A moment bootstrap for the t–J model on the chain of linked triangles at n = 2/3

Spin-½ electrons move on an infinite one-dimensional lattice with sites A, B and C in each cell, and the operators c are projected so that no site is doubly occupied. Each cell's bonds, with the far end's cell offset in brackets, are of three types:
  α (in triangles): A–B, B–C
  β (in triangles): A–C
  γ (links): C–A(1)
Coordination numbers are 3 for A and C, and 2 for B.

  H = Σ_bonds [−t T_ij + J(S_i·S_j − (1/4) n_i n_j)],

with T_ij = Σ_σ (c†_iσ c_jσ + h.c.), n_i = n_i↑ + n_i↓ and S_i the spin at i. Here t = 1 and J = 0.5. There are n = 2/3 electrons per site, or 2 per cell, and e is the ground-state energy per site. Which families of operators raise the lower bound on e most?

Bounds on e are rounded outwards (lower ones down, upper ones up). Gaps and percentages come from the rounded bounds.

For any operators O_a, the matrix ⟨O_a† O_b⟩ is positive semidefinite. The expectation values (moments) of a ground state averaged over the symmetries of H obey this. So the least energy of all symmetric moments that do, and that have the given density, is a lower bound, which a sum of squares certifies. Sites are named by position, so B1 is site B of cell 1. The equations of motion
  [c↑(A1), H] = −[c↑(C0) + c↑(B1) + c↑(C1)] − 0.125 [n(C0) + n(B1) + n(C1)] c↑(A1) + 0.25([S(C0) + S(B1) + S(C1)]·σ c(A1))↑ + 0.5 n(A1) [c↑(C0) + c↑(B1) + c↑(C1)] − (S(A1)·σ [c(C0) + c(B1) + c(C1)])↑,
  [c↑(B0), H] = −[c↑(A0) + c↑(C0)] − 0.125 [n(A0) + n(C0)] c↑(B0) + 0.25([S(A0) + S(C0)]·σ c(B0))↑ + 0.5 n(B0) [c↑(A0) + c↑(C0)] − (S(B0)·σ [c(A0) + c(C0)])↑
suggest which O to try, with σ the Pauli matrices.

Positive density matrices on single bonds, kept throughout, give e ≥ −1.11693. At that optimum the amplitudes g = ⟨c†_i↑ c_j↑⟩ around site A have Σg² = 0.156² + 2 × 0.184² ≈ 0.092, within Pauli's limit ⟨n↑⟩(1 − ⟨n↑⟩) = 0.316 × 0.684 ≈ 0.216. Operators are taken from windows: those of radius 0 to 7, counted in bonds, around the site B0 hold 1, 3, 5, 9, 11, 15, 17 and 21 sites. Taking as O every c_i and c†_i in the largest window gives −1.09529. That optimum has Σg² = 0.168² + 0.150² + 0.163² ≈ 0.077. The site is empty, spin up or spin down with probabilities 0.327, 0.3365 and 0.3365, and Cauchy–Schwarz limits Σg² to 0.327 × 0.3365 ≈ 0.110. With windows of radius 0, 1, 2, 3, 5 and 7 this bound is −1.11693, −1.11693, −1.11693, −1.09595, −1.09531 and −1.09529.

Upper bounds come from trial states. Uncorrelated sites, filled at random, have energy −2/27. A Fermi sea with one fixed spin direction on each site in a doubled cell (a net spin of 0.17 per site, densities that differ by up to 0.42 on equivalent sites) gives e ≤ −0.58005. Matrix-product states of bond dimension 16 and 40 give e ≤ −0.90614 and −0.90615. A gap is the distance from a lower bound to −0.90615, relative to the energy −2/27 + 0.90615 ≈ 0.83208 gained over the uncorrelated sites.

Each round now tries every remaining family and keeps the best. One-site operators fill the window of radius 3, and the others that of radius 2, which has 5 bonds. Here a pair i, j is a bond; a triple i, j, k is any three connected sites; l is two bonds from i; ñ_i = n_i − 2/3. Adjoints and all spin components are included. The 4-site ρ is the density matrix of the sites A0 B0 C0 A1. A ground state also has ⟨[H, O]⟩ = 0, which is tried for number-conserving O of low degree whose equation needs no new moments. Each entry is the rise of the rounded lower bound, in percent of the distance 0.18914 from −1.09529 to the upper bound, and 0 stands for anything under 0.05.
family | new moments at first | round 1 | round 2 | round 3 | round 4 | round 5 | round 6
{n_i, S_i, c†_i c_j} | 66 | 72.9 | 1.2 | 0.7 | 0.2 | 0.1 | 0.1
c_i c_j | 12 | 0.1 | 1.5 | 0.5 | 0 | 0 | 0
ñ_i c_j | 88 | 37.5 | 2.9 | 1.9 | kept | kept | kept
S_i c_j | 100 | 86.0 | kept | kept | kept | kept | kept
S_i S_j | 12 | 1.5 | 0.1 | 0 | 0 | 0 | 0
c†_i c_j c_k | 336 | 46.3 | 8.3 | kept | kept | kept | kept
ñ_i ñ_j c_k | 166 | 15.4 | 2.1 | 1.6 | 0.3 | kept | kept
c_i c_j c_k | 61 | 0 | 0.5 | 1.3 | 0.2 | 0.1 | 0
c†_i c_l | 14 | 0 | 0 | 0 | 0 | 0 | 0
4-site ρ | 87 | 85.1 | 7.1 | 1.6 | 0.3 | 0.2 | kept
⟨[H, O]⟩ = 0 | 0 | no equations | no equations | 0.1 | 0.2 | 0.1 | 0.1
Once S_i c_j is in, the gain from c_i c_j grows from 0.1% to 1.5%. Once c†_i c_j c_k is in, the gain from c_i c_j c_k grows from 0.5% to 1.3%. Most of what 4-site ρ offered in round 1 is also supplied by S_i c_j. Most of what {n_i, S_i, c†_i c_j} offered in round 1 is also supplied by S_i c_j.

In the ladder each row adds to those above it. The last columns are some uncertified means at one optimum. Sums and limits use their unrounded values.
added | moments | largest matrix | seconds for this solve alone | lower bound | gap | T_ij on α | S_i·S_j on α | T_ij on β | T_ij on γ | S_i·S_j on γ | Σg² | its Cauchy–Schwarz limit
bonds only | 11 | 2 | <0.1 | −1.11693 | 25% | 0.625 | −0.275 | 0.734 | 0.734 | −0.199 | 0.092 | 0.116
c_i | 46 | 21 | <0.1 | −1.09529 | 23% | 0.673 | −0.245 | 0.600 | 0.654 | −0.260 | 0.077 | 0.110
S_i c_j | 146 | 31 | <0.1 | −0.93263 | 3.2% | 0.620 | −0.232 | 0.590 | 0.421 | −0.077 | 0.057 | 0.112
c†_i c_j c_k | 472 | 61 | 0.4 | −0.91687 | 1.3% | 0.613 | −0.235 | 0.599 | 0.385 | −0.051 | 0.055 | 0.112
ñ_i c_j | 558 | 71 | 0.6 | −0.91329 | 0.86% | 0.614 | −0.238 | 0.606 | 0.361 | −0.043 | 0.055 | 0.112
ñ_i ñ_j c_k | 709 | 86 | 1 | −0.91264 | 0.78% | 0.614 | −0.238 | 0.606 | 0.358 | −0.042 | 0.055 | 0.112
4-site ρ | 717 | 86 | 0.8 | −0.91220 | 0.73% | 0.616 | −0.238 | 0.606 | 0.354 | −0.042 | 0.054 | 0.112
⟨[H, O]⟩ = 0 | 717 | 86 | 0.6 | −0.91200 | 0.70% | 0.613 | −0.240 | 0.608 | 0.357 | −0.042 | 0.055 | 0.113
all the others at once | 776 | 86 | 0.7 | −0.91179 | 0.68% | 0.613 | −0.240 | 0.609 | 0.355 | −0.042 | 0.055 | 0.113

From the bound −0.91200 after round 6, leaving out c_i costs 0.01550; S_i c_j costs 0.00406; c†_i c_j c_k costs 0.00340; ñ_i c_j costs 0.00074; ñ_i ñ_j c_k costs 0.00044; 4-site ρ costs 0.00040; ⟨[H, O]⟩ = 0 costs 0.00020.

The gap 0.00564 of the best bound splits among the terms of H by the difference of their uncertified means:
term | coefficient per site | mean in the bound | in the best trial state | part of the gap
T_ij on α bonds | −2/3 | 0.61279 | 0.62422 | −0.00762
S_i·S_j on α bonds | 1/3 | −0.24042 | −0.24195 | −0.00051
n_i n_j on α bonds | −1/12 | 0.36123 | 0.35423 | 0.00058
T_ij on β bonds | −1/3 | 0.60906 | 0.61388 | −0.00161
S_i·S_j on β bonds | 1/6 | −0.20112 | −0.21574 | −0.00244
n_i n_j on β bonds | −1/24 | 0.34448 | 0.34872 | −0.00018
T_ij on γ bonds | −1/3 | 0.35549 | 0.30432 | 0.01706
S_i·S_j on γ bonds | 1/6 | −0.04174 | −0.03518 | 0.00109
n_i n_j on γ bonds | −1/24 | 0.40017 | 0.41796 | −0.00074
These approximate parts add up to 0.00563.

Result: −0.91179 ≤ e ≤ −0.90615, a gap of 0.68%. The best mean-field energy found, −0.58005, is too high by 0.32610 to 0.33174.